Young-diagram inequalities for an SU(4) strip with two sites, two hexagons and one octagon per cell

For each n ∈ ℤ, the sites aₙ and bₙ have four states (colours), P swaps two sites, and

H = Σₙ [3 [P(aₙ, bₙ) + P(bₙ, aₙ₊₂)] + 2 P(aₙ, bₙ₊₁)].

Bound the ground-state energy per cell, e, in exact rationals.

Bounds are rounded outwards (lower ones down, upper ones up), but values after ≈ are rounded to the nearest. The gap and percentages come from the printed bounds.

Averaged over n, let x = ⟨P(aₙ, bₙ)⟩, y = ⟨P(aₙ, bₙ₊₁)⟩ and z = ⟨P(bₙ, aₙ₊₂)⟩, so that e = 3x + 2y + 3z. A block here is two groups of sites, with one coupling inside each and one between them. The sum P(A) of all swaps in a group equals Σ(column − row) over the boxes of its Young diagram, which has at most four rows and is written by row lengths. The swaps across are P(A; B) = P(A ∪ B) − P(A) − P(B), and α⊗β → γ gives the diagrams of A, B and A ∪ B. A block's lowest level, averaged over its images under the lattice's symmetries, is a linear inequality on the means, and a linear program combines these.

Single bonds give x ≥ −1, y ≥ −1 and z ≥ −1, so e ≥ −3 − 2 − 3 = −8. Such blocks of three, four, five or six gain nothing in x, y and z alone.

Bring in the uncoupled p = ⟨P(aₙ, aₙ₊₁) + P(bₙ, bₙ₊₁)⟩/2, which must cancel in the end:
- 2P(b₁, b₂; a₁) − P(b₁, b₂) is least for [11]⊗[1] → [111], at 2(−3 + 1) − (−1) = −3, tied with [2]⊗[1] → [21], so 2x + 2y − p ≥ −3.
- P(b₁, a₂, b₃, a₄; b₂, a₃) is least for [211]⊗[2] → [2211], at −5 + 2 − 1 = −4, tied with [22]⊗[11] → [2211], [22]⊗[2] → [222] and [31]⊗[11] → [3111], so x + z + 2p ≥ −2.
Then e = (1/2)x + (2x + 2y − p) + (1/2)(x + z + 2p) + (5/2)z ≥ −1/2 − 3 − 1 − 5/2 = −7. An optimal point is x = −1, y = −1/2, z = −1, p = 0.

Bring in the uncoupled q = ⟨P(aₙ, aₙ₊₂) + P(bₙ, bₙ₊₂)⟩/2, which must cancel in the end:
- P(a₁, b₁, a₂, a₄; b₂, a₃) is least for [211]⊗[2] → [2211], at −5 + 2 − 1 = −4, tied with [22]⊗[11] → [2211], [22]⊗[2] → [222] and [31]⊗[11] → [3111], so x + y + 2z + 3p + q ≥ −4.
- P(b₁, a₂, b₂, a₃; a₁, b₃) is least for [211]⊗[2] → [2211], at −5 + 2 − 1 = −4, tied with [22]⊗[11] → [2211], [22]⊗[2] → [222] and [31]⊗[11] → [3111], so x + y + p + q ≥ −2.
- 2P(a₁, a₃; b₁) − P(a₁, a₃) is least for [11]⊗[1] → [111], at 2(−3 + 1) − (−1) = −3, tied with [2]⊗[1] → [21], so 2x + 2z − q ≥ −3.
Then e = (1/8)(x + y + 2z + 3p + q) + (3/4)(2x + 2y − p) + (3/8)(x + y + p + q) + (1/2)(2x + 2z − q) + (7/4)z ≥ −1/2 − 9/4 − 3/4 − 3/2 − 7/4 = −27/4 = −6.75. An optimal point is x = −3/4, y = −3/4, z = −1, p = 0, q = −1/2.

All two-group blocks of up to six among seven consecutive sites (ordered a₁, b₁, a₂, …), with 9 unknowns, give e ≥ −354/53 ≈ −6.6792 from 9 inequalities, a separate certificate that is not printed. The uncoupled p and q were picked with hindsight, by trying subsets of the means in this program's certificate.

From above, take products of antisymmetrized blocks. A swap is −1 inside one, and between blocks its mean is the chance of equal colours. Periods of 1, 2, 3 and 4 cells were searched.
- Single sites, repeated every cell: give colour 1 to a₁ and colour 2 to b₁. Then x = 0, y = 0 and z = 0, so e ≤ 0.
- Pairs, repeated every four cells: antisymmetrize b₁a₃ in colours {1, 2}, a₂b₂ in colours {1, 2}, b₃a₅ in colours {3, 4} and a₄b₄ in colours {3, 4}. Then x = (2×0 − 2×1)/4 = −1/2, y = 0 and z = (−2×1 + 2×0)/4 = −1/2, so e ≤ −3.
- Up to four sites, repeated every four cells: antisymmetrize a₁b₁a₃b₃ in a singlet and a₂b₂a₄b₄ in a singlet. Then x = −1, y = 1/4 and z = (−2×1 + 2×1/4)/4 = −3/8, so e ≤ −29/8 = −3.625.

Numerically, weighted clusters of 8 sites certify e ≥ −6.153 (0.7 s), and a matrix-product state of bond dimension 32 certifies e ≤ −4.623 (18 s). The gap between the rational bounds −354/53 (from all two-group blocks) and −29/8 is 3.05, about 46% of the best upper bound's depth below the infinite-temperature energy of 2.

The matrix-product state has x = −0.764, y = −0.206, z = −0.639, p = 0.162 and q = −0.155 (uncertified).